Band bottom of a rectangular array of quantum dots with plane group pg

A particle in the infinite continuum has H = −∇²/(4π²) + V. The cell is spanned by perpendicular vectors of lengths 1 and 0.8. With centres in fractional coordinates, V = −4 in discs of radius 0.12 centred at (0.1, 3/4) and (0.9, 1/4); V = −4 in discs of radius 0.09 centred at (0.35, 0.35) and (0.65, 0.85); and V = 0 elsewhere. Bound its least energy E₀.

Bounds are rounded outwards (lower ones down, upper ones up), and each term in a sum's upper bound is rounded up. Percentage widths come from the printed numbers.

The discs fill f = 2×π×0.12²/0.8 ≈ 0.113097 and 2×π×0.09²/0.8 ≈ 0.063617 of the cell. So ⟨V⟩ ≈ −0.70686, its variance is σ² ≈ 2.328, and −4 ≤ E₀ ≤ −0.706. Wave vectors are listed in the reciprocal basis, so exp(2πi G·r) is periodic for integers G = (h, j), and |G|² = h² + 1.5625j². The ground state is periodic, and every wave but the constant has kinetic energy t = |G|² ≥ 1. Temple's bound fails, since 1 − 4 doesn't exceed ⟨V⟩. Capping all those t at 1 lowers H to 1 + V minus the projector on the constant. So E is a lower bound if 1 + V − E is positive, with harmonic mean at least 1. At E = −3.22 that mean is 1/(0.113097/0.22 + 0.063617/0.22 + 0.823286/4.22) ≈ 1.0017.

The Fourier coefficients are V(G) = Σ V f F S, where F = 2J₁(x)/x at x = 2π|G| × radius, and S is the mean of exp(−2πi G·r) over the centres. Let w sum |V(G)|² over a set of equivalent G, so that by Parseval the w total σ². Among the first shells, it vanishes for (0, 1). Off the constant, H ≥ t − 4, so by the Schur complement any E below −3 with Σ w/(t − 4 − E) ≤ ⟨V⟩ − E is a lower bound. Try E = −3.041, with F and w calculated from unrounded values:

G | count | t | x | F | S | w | w/(t − 0.959) ≤
(1, 0) | 2 | 1 | 0.75, 0.57 | 0.931, 0.961 | 0.809, −0.588 | 0.077554 | 1.8916
(1, 1) | 4 | 2.5625 | 1.21, 0.91 | 0.829, 0.901 | 0.588, −0.655 + 0.476i | 0.0673 | 0.0420
(2, 0) | 2 | 4 | 1.51, 1.13 | 0.741, 0.848 | 0.309, −0.309 | 0.00273 | 0.0009
(2, 1) | 4 | 5.5625 | 1.78, 1.33 | 0.654, 0.794 | 0.951, 0.769 − 0.559i | 0.8132 | 0.1767
(0, 2) | 2 | 6.25 | 1.88, 1.41 | 0.617, 0.770 | −1, −0.309 + 0.951i | 0.3002 | 0.0568
(1, 2) | 4 | 7.25 | 2.03, 1.52 | 0.566, 0.737 | −0.809, 0.182 − 0.559i | 0.1638 | 0.0261
(3, 0) | 2 | 9 | 2.26, 1.70 | 0.483, 0.681 | −0.309, 0.951 | 0.0189 | 0.0024

The remaining 0.884, or 38% of σ², has t ≥ 10.25 and adds at most 0.0952. The total, 2.2917, is under ⟨V⟩ − E ≥ 2.3341, so E₀ ≥ −3.041, which beats −3.22.

Now keep all waves below t = Λ, and write [g] for a function's matrix in them. Schur's bound subtracts ([V²] − [V]²)/(Λ − 4 − E) from [V]. Capping the kinetic energy at Λ replaces [V] by [1/(Λ + V − E)]⁻¹ − Λ + E, since a positive g is at least [1/g]⁻¹. Either way, E is a lower bound if t plus that matrix has no eigenvalue below E.

waves | Λ | Ritz (upper) | Schur | capped | width/(⟨V⟩ − E₀) | time
1 | 1 | −0.70 | −3.77 | −3.22 | 477% | 3 ms
9 | 4 | −0.82 | −2.20 | −1.81 | 188% | 4 ms
23 | 10.25 | −1.15 | −1.40 | −1.33 | 34% | 5 ms
71 | 29 | −1.227 | −1.257 | −1.255 | 5.3% | 13 ms
199 | 80.6 | −1.2334 | −1.2394 | −1.2393 | 1.1% | 0.1 s
603 | 239 | −1.2348 | −1.2361 | −1.2361 | 0.25% | 1.8 s

So −1.2361 ≤ E₀ ≤ −1.2348. The table's percentages take ⟨V⟩ − E₀ as 0.52794. From 71 waves on, the width falls about as Λ^−1.5. The Ritz state has kinetic energy 0.68, and 44% and 3.9% of its weight in the two sets of discs, which fill 11% and 6.4%.

Second-order perturbation theory has Σw/t ≈ 0.0776 + 0.0263 + 0.0007 + 0.1462 + 0.0480 + 0.0226 + 0.0021, plus at most 0.0863. Its energy, in [−1.117, −1.030], is provably too high.

At other strengths:

V scaled by | ⟨V⟩ | capped, one wave | E₀ from 199 waves
−1 | 0.707 | 0.145 | [0.4599, 0.4622]
0.25 | −0.177 | −0.421 | [−0.2017, −0.2013]
1 | −0.707 | −3.220 | [−1.2393, −1.2334]
4 | −2.827 | −15.187 | [−10.531, −10.460]